A Delsarte–Yudin test of an eigenspace embedding of the Johnson graph J(8, 4) as a ground state of 1/r² on S²⁷

N = 70 classical particles lie on the unit sphere in ℝ²⁸, and r is the chord between two. The energy E sums 1/r² over all 2415 pairs, and E₀ is its minimum. The candidate is the vertices of the Johnson graph J(8, 4), which is distance-regular with intersection array {16, 9, 4, 1; 1, 4, 9, 16}, projected on the eigenspace −2 of its adjacency matrix and normalized.

Bounds are rounded outwards (lower ones down, upper ones up). Unlike other decimals, differences from a bound (also as percentages) use its printed value, and shares of the slack are rounded so that they add up.

A vertex has 16, 36, 16, 1 others at graph distances 1, 2, 3, 4. The eigenvalue equation for the inner products t_i at distance i reads 16t₁ = −2, 1 + 6t₁ + 9t₂ = −2t₁, 4t₁ + 8t₂ + 4t₃ = −2t₂, 9t₂ + 6t₃ + t₄ = −2t₃, so they are −1/8, 0, 1/8, −1. Their squares sum to 5/2 over all vertices, which confirms the dimension 70/(5/2) = 28.

With t = x·y = 1 − r²/2, a pair has f(t) = 1/(2 − 2t). The zonal polynomials of S²⁷ are P₁ = t, P₂ = (28t² − 1)/27, P₃ = (10t³ − t)/9, P₄ = (320t⁴ − 60t² + 1)/261, … Decimals are calculated from unrounded values, and then rounded.
t | partners n | f | P₂ | P₃ | P₄
−1 | 1 | 1/4 | 1 | −1 | 1
−1/8 | 16 | 4/9 | −1/48 | 3/256 | 1/1856
0 | 36 | 1/2 | −1/27 | 0 | 1/261
1/8 | 16 | 4/7 | −1/48 | −3/256 | 1/1856
So E/N = ½ Σ n f = 8695/504. The candidate's structure factors S_k = 1 + Σ n P_k are S₁ = 0, S₂ = 0, S₃ = 0, S₄ = 125/58, so it's a 3-design. Any configuration's S_k are sums of squares, and for h = Σ c_k P_k,
2E/N = 70c₀ − h(1) + Σ n (f − h) + Σ_(k≥1) c_k S_k.
A bound needs h ≤ f and c₁, c₂, … ≥ 0.

Interpolating f at its own −1, −1/8, −1/8, 0, 0, 1/8, 1/8 gives Newton coefficients 1/4, 2/9, 16/81, 16/81, 16/81, 128/567, 1024/3969, and h = 6113/11760 + (2461/4410) P₁ + (3337/5712) P₂ + (7328/12495) P₃ + (6641/13230) P₄ + (928/2499) P₅ + (3596/22491) P₆. It proves E₀/N ≥ 16.5525, and misses the candidate by (c₄S₄ + c₆S₆)/2 ≈ 0.699.

In an ideal 3-design, the 69 partners would have Σt = −1, Σt² = 3/2, Σt³ = −1. Gauss quadrature puts them at the roots of 82t² + 54t − 1, that is at −0.6766, 0.018, with weights 3.23, 65.77. Let h touch f nearby. The divided differences of f at −2/3, −2/3, 0, 0 are
order 0: 3/10, 3/10, 1/2, 1/2
order 1: 9/50, 3/10, 1/2
order 2: 9/50, 3/10
order 3: 9/50
Newton's products expand as
t + 2/3 = 2/3 + P₁
(t + 2/3)² = 121/252 + (4/3) P₁ + (27/28) P₂
(t + 2/3)²t = 1/21 + (49/90) P₁ + (9/7) P₂ + (9/10) P₃
So h = 103/200 + (259/500) P₁ + (81/200) P₂ + (81/500) P₃. The slack f − h = (9/50)(t + 2/3)²t²/(1 − t) is nonnegative on [−1, 1). Hence E₀/N ≥ (70c₀ − h(1))/2 = (70 × 103/200 − 8/5)/2, and
17.2250 ≤ E₀/N ≤ 17.2520.

These bounds differ by 0.0270, which is 3.9% of the 0.688 saved over random positions. Of the slack, 18.5% comes from t = −1, 21.8% from t = −1/8 and 59.7% from t = 1/8. The candidate is not a ground state: numerical descent reaches a verified E/N ≤ 17.25143, which is below the candidate's E/N by 0.00055, or 2.0% of the gap. So 17.2250 ≤ E₀/N ≤ 17.25143.

Lower degrees give 17.00 (degree 1, contacts at −0.014) and 17.187 (degree 2, contacts at −1, 0.007).